Handy–Bessis bounds for a superconducting island with Josephson energy −10 cos φ + 6 sin φ − 6 sin 2φ

A superconducting island has H = 4n² + V in units of its charging energy e²/2C, with V = −10 cos φ + 6 sin φ − 6 sin 2φ. The phase φ has period 2π, and n = −i d/dφ counts Cooper pairs, with no cut-off. V has a local minimum of −11.2 at φ ≈ 0.355; a local minimum of −6.23 at φ ≈ −1.78; a local maximum of −4.99 at φ ≈ −1.02; a local maximum of 17.4 at φ ≈ 2.44. Bound the lowest level, E₀.

Bounds, including derived ones, are rounded outwards (lower ones down, upper ones up). Widths come from the printed numbers.

The lowest state has no node, so cₜ = ∫ψ cos tφ dφ and sₜ = ∫ψ sin tφ dφ are the moments of a positive measure. For a test function h, (H − E)h = R with
  R = −4h″ + (−10 cos φ + 6 sin φ − 6 sin 2φ − E)h.
At E = E₀, ∫Rψ dφ = 0. Taking h = cos tφ and sin tφ gives
  −5cₜ₊₁ + [4t² − E]cₜ − 5cₜ₋₁ − 3sₜ₊₂ + 3sₜ₊₁ − 3sₜ₋₁ + 3sₜ₋₂ = 0
  3cₜ₊₂ − 3cₜ₊₁ + 3cₜ₋₁ − 3cₜ₋₂ − 5sₜ₊₁ + [4t² − E]sₜ − 5sₜ₋₁ = 0
With c₀ = 1, in terms of E, c₁, s₁ and c₂,
  s₂ = (−E − 10c₁ + 6s₁)/6
  c₃ = (−18 − 5E − 32c₁ + 6s₁ + 6Es₁ + 18c₂)/18
  s₃ = (−10 − E − 2c₁ − 2Ec₁ − 10c₂)/6
  c₄ = (−50 + 6E − E² + 100c₁ − 20Ec₁ − 60s₁ + 12Es₁ − 32c₂)/18
  s₄ = (8E + 26c₁ − 9Ec₁ − 42s₁ − 15Es₁ + 54c₂ − 9Ec₂)/27

Their Toeplitz matrix must be positive. Where that fails, some h has R > 0, which the integral above forbids at E₀. At E = −8,
  h = 8.5 + 4 cos φ − 2 sin φ + cos 2φ + 2 sin 2φ
  h″ = −4 cos φ + 2 sin φ − 4 cos 2φ − 8 sin 2φ
  R = 36 − 30 cos φ + 2 sin φ + 10 cos 2φ + 19 sin 2φ − 17 cos 3φ − 19 sin 3φ + 6 cos 4φ − 3 sin 4φ
R is positive, with minimum 0.64 at φ ≈ 0.253. As h > 0 too, the local energy E + R/h exceeds E, and E₀ > −8 (Barta).
At E = −6.24,
  h = 29800 + 29000 cos φ − 5700 sin φ + 6000 cos 2φ + 3500 sin 2φ + 1400 cos 3φ + 2000 sin 3φ − cos 4φ + 400 sin 4φ
  h″ = −29000 cos φ + 5700 sin φ − 24000 cos 2φ − 14000 sin 2φ − 12600 cos 3φ − 18000 sin 3φ + 16 cos 4φ − 6400 sin 4φ
  R = 13352 − 9440 cos φ + 2132 sin φ + 3340 cos 2φ + 337 sin 2φ + 2741 cos 3φ − 4017 sin 3φ − 2570.24 cos 4φ + 4296 sin 4φ + 4805 cos 5φ − 6203 sin 5φ + 1200 cos 6φ + 3 sin 6φ
R is positive, with minimum 480 at φ ≈ −0.763. Also h > 0, so E₀ > −6.24.
At E = −3,
  h = −14 − 20 cos φ + 12 sin φ − cos 2φ − sin 2φ
  h″ = 20 cos φ − 12 sin φ + 4 cos 2φ + 4 sin 2φ
  R = 97 − 34 cos φ + 68 sin φ + 45 cos 2φ − 55 sin 2φ + 44 cos 3φ + 62 sin 3φ − 3 cos 4φ + 3 sin 4φ
R is positive, with minimum 3.5 at φ ≈ −0.926. Here h changes sign at φ ≈ −2.83 and 1.62. Kept only where h < 0, so that hR < 0, the test function is a trial state of energy below E, so E₀ < −3.
At E = −5.9,
  h = −6300 − 6900 cos φ + 1050 sin φ − 1400 cos 2φ − 700 sin 2φ − 300 cos 3φ − 460 sin 3φ + cos 4φ − 100 sin 4φ
  h″ = 6900 cos φ − 1050 sin φ + 5600 cos 2φ + 2800 sin 2φ + 2700 cos 3φ + 4140 sin 3φ − 16 cos 4φ + 1600 sin 4φ
  R = 2580 − 2180 cos φ + 95 sin φ + 1110 cos 2φ − 277 sin 2φ − 625 cos 3φ + 1223 sin 3φ + 849.9 cos 4φ − 1390 sin 4φ − 1085 cos 5φ + 1403 sin 5φ − 300 cos 6φ − 3 sin 6φ
R is positive, with minimum 8.7 at φ ≈ −0.142. Here h < 0, so the local energy E + R/h is below E, and E₀ < −5.9.
The table has the best bounds found as more moments are used, each with an exactly checked h. Diagonalization guides the search for E. The interval's width is relative to the first excitation energy, E₁ − E₀ ≈ 5.57.

moments up to | matrix size | E₀ | width | seconds
harmonic 2 | 3 | [−11.3, 17.6] | 5.2 | 0.02
harmonic 4 | 5 | [−7.7, −3.6] | 0.74 | 0.02
harmonic 6 | 7 | [−6.19, −5.92] | 0.048 | 0.03
harmonic 8 | 9 | [−6.0580, −6.0509] | 0.0013 | 0.04
harmonic 10 | 11 | [−6.05452, −6.05441] | 2.0×10⁻⁵ | 0.06
harmonic 12 | 13 | [−6.05446968, −6.05446877] | 1.6×10⁻⁷ | 0.09

E₀ is concave in the coefficient of sin φ in V, with slope ⟨sin φ⟩. The same method gives E₀ ≥ −6.0402211 at 5.7 and E₀ ≥ −6.0781132 at 6.3. The chords to E₀ ≤ −6.05446877 at 6 put ⟨sin φ⟩ in [−0.079, −0.047], and diagonalization gives −0.063.

Let E* be the lowest level for V = −10 cos φ + 6 sin φ − 3 sin 2φ. With test functions h,
  R = −4h″ + (−10 cos φ + 6 sin φ − 3 sin 2φ − E)h
  −5cₜ₊₁ + [4t² − E]cₜ − 5cₜ₋₁ − 1.5sₜ₊₂ + 3sₜ₊₁ − 3sₜ₋₁ + 1.5sₜ₋₂ = 0
  1.5cₜ₊₂ − 3cₜ₊₁ + 3cₜ₋₁ − 1.5cₜ₋₂ − 5sₜ₊₁ + [4t² − E]sₜ − 5sₜ₋₁ = 0
  s₂ = (−E − 10c₁ + 6s₁)/3
  c₃ = (−18 − 10E − 91c₁ + 36s₁ + 6Es₁ + 18c₂)/9
  s₃ = (−10 − 2E − 12c₁ − 2Ec₁ + 9s₁ − 10c₂)/3
At E = −7.3,
  h = 7 + 5 cos φ − 2 sin φ + cos 2φ
  h″ = −5 cos φ + 2 sin φ − 4 cos 2φ
  R = 20.1 − 15.5 cos φ + 8.9 sin φ + 4.3 cos 2φ + 4 sin 2φ − 8 cos 3φ − 4.5 sin 3φ − 1.5 sin 4φ
R is positive, with minimum 0.85 at φ ≈ 0.0355. Also h > 0, so E* > −7.3.
At E = −5,
  h = −8 − 10 cos φ + 6 sin φ − cos 2φ + sin 2φ
  h″ = 10 cos φ − 6 sin φ + 4 cos 2φ − 4 sin 2φ
  R = 26.5 − 11 cos φ + 19 sin φ + 11 cos 2φ − 15 sin 2φ + 11 cos 3φ + 7 sin 3φ + 1.5 cos 4φ + 1.5 sin 4φ
R is positive, with minimum 1.4 at φ ≈ −1.11. Here h changes sign at φ ≈ −2.93 and 1.71, so E* < −5.
Moments up to harmonic 12 put E* in [−6.28111994, −6.28111990], and E* − E₀ in [−0.22665117, −0.22665022].